Three proposed lower bounds for masses 5, 1 and ∞ and charges −1, −3/2 and 2

In the 3D continuum (ħ = 1), three particles with masses 5, 1 and ∞ and charges −1, −3/2 and 2 have
H = p₁²/10 + p₂²/2 + 3/(2r₁₂) − 2/r₁₃ − 3/r₂₃.
E is the bottom of the spectrum, with particle 3 fixed.
Test these claims.
(a) The exact ground state has ⟨1/r₁₂⟩ ≥ 1/(⟨r₁₃⟩ + ⟨r₂₃⟩), and 1s orbitals have ⟨r⟩ = 0.15 and 1/2, so E ≥ −29/2 + (3/2)/(0.15 + 1/2).
(b) In the bare ground state ⟨r₁₂⟩ ≤ 0.5278, so Cauchy–Schwarz bounds 3/(2r₁₂) by (3/2)/0.5278 times its projector, and E ≥ −29/2 + (3/2)/0.5278.
(c) In exp(−10r₁₃ − 3r₂₃), H has a mean of −10.4240 and a variance of 13.41. Free particles have energy 0, so by Temple's inequality E ≥ −10.4240 − 13.41/10.4240.

Final and intermediate bounds are rounded outwards (lower ones down, upper ones up) unless marked otherwise, with their coefficients rounded in the safe direction and a claim's variance up. Gaps come from the printed bounds.

1. A trial state. Any state's mean energy bounds E from above. Put r₁₂ = x + y, r₁₃ = x + z, r₂₃ = y + z, with volume r₁₂r₁₃r₂₃ dx dy dz. For the weight exp(−αx − βy − γz), let Π = αβγ. In units of 1/Π³, the overlap (the integral of 1) is 2(α + β + γ)(αβ + αγ + βγ) − 4Π, and the integral of 1/r₁₂ is 2α²β² + (α + β + γ)Π. By parts, ψ = e^(−F) has ⟨p²⟩ = ⟨∇²F⟩/2. Take ψ = exp(−3r₁₃ − r₂₃/2).
ψ² has (α, β, γ) = (6, 1, 7), Π = 42 and overlap 2·14·55 − 4·42 = 1372. 1/r₁₂ gives 2·6² + 588 = 660, 1/r₁₃ gives 2·42² + 588 = 4116 and 1/r₂₃ gives 2·7² + 588 = 686.
Then p₁² gives 3·4116 = 12348 and p₂² gives (1/2)·686 = 343. The kinetic energy is 0.1·12348 + (1/2)·343 = 1406.3 and the net attraction is −(3/2)·660 + 2·4116 + 3·686 = 9300.
Multiplying the exponents by λ gives ⟨H⟩ ≤ 1.025λ² − 6.77842λ. At λ ≈ 3.307, E ≤ −6.77842²/(4·1.025) ≤ −11.206.

2. A bound that holds. Without 3/(2r₁₂) the ground state is exp(−10r₁₃ − 3r₂₃), at −10 − 9/2 = −29/2, and the next level is 27/8 higher. The bare ground state has ⟨r₁₂⟩ = 3/20 + 3/6 − (3·10² + 7·10·3 + 3·3²)/(2·13³) ≤ 0.5278, so by Cauchy–Schwarz 3/(2r₁₂) is at least (3/2)/0.5278 times its projector. That lifts this one state and leaves the next level where it is.
E ≥ −29/2 + min((3/2)/0.5278, 27/8) ≥ −11.659.

3. The claims.
(a) comes to −12.192 (rounded up). That's true, as E ≥ −11.659, but the argument fails. Those radii belong to the bare orbitals, and nothing here bounds the exact state's.
(b) comes to −11.659 (rounded down), and is sound. States orthogonal to the bare one get no repulsion from the projector, and start 27/8 higher, which is at least (3/2)/0.5278 ≈ 2.842.
(c) comes to −11.710 (rounded up). That's true, as E ≥ −11.659, but the argument fails. Temple needs the rest of the spectrum to lie above 0, but a continuum already starts at −10.

Result: −11.659 ≤ E ≤ −11.206. Relative to the trial state's total binding, 11.206, the gaps are 4.0% (Bazley) and 4.0% (claim (b)).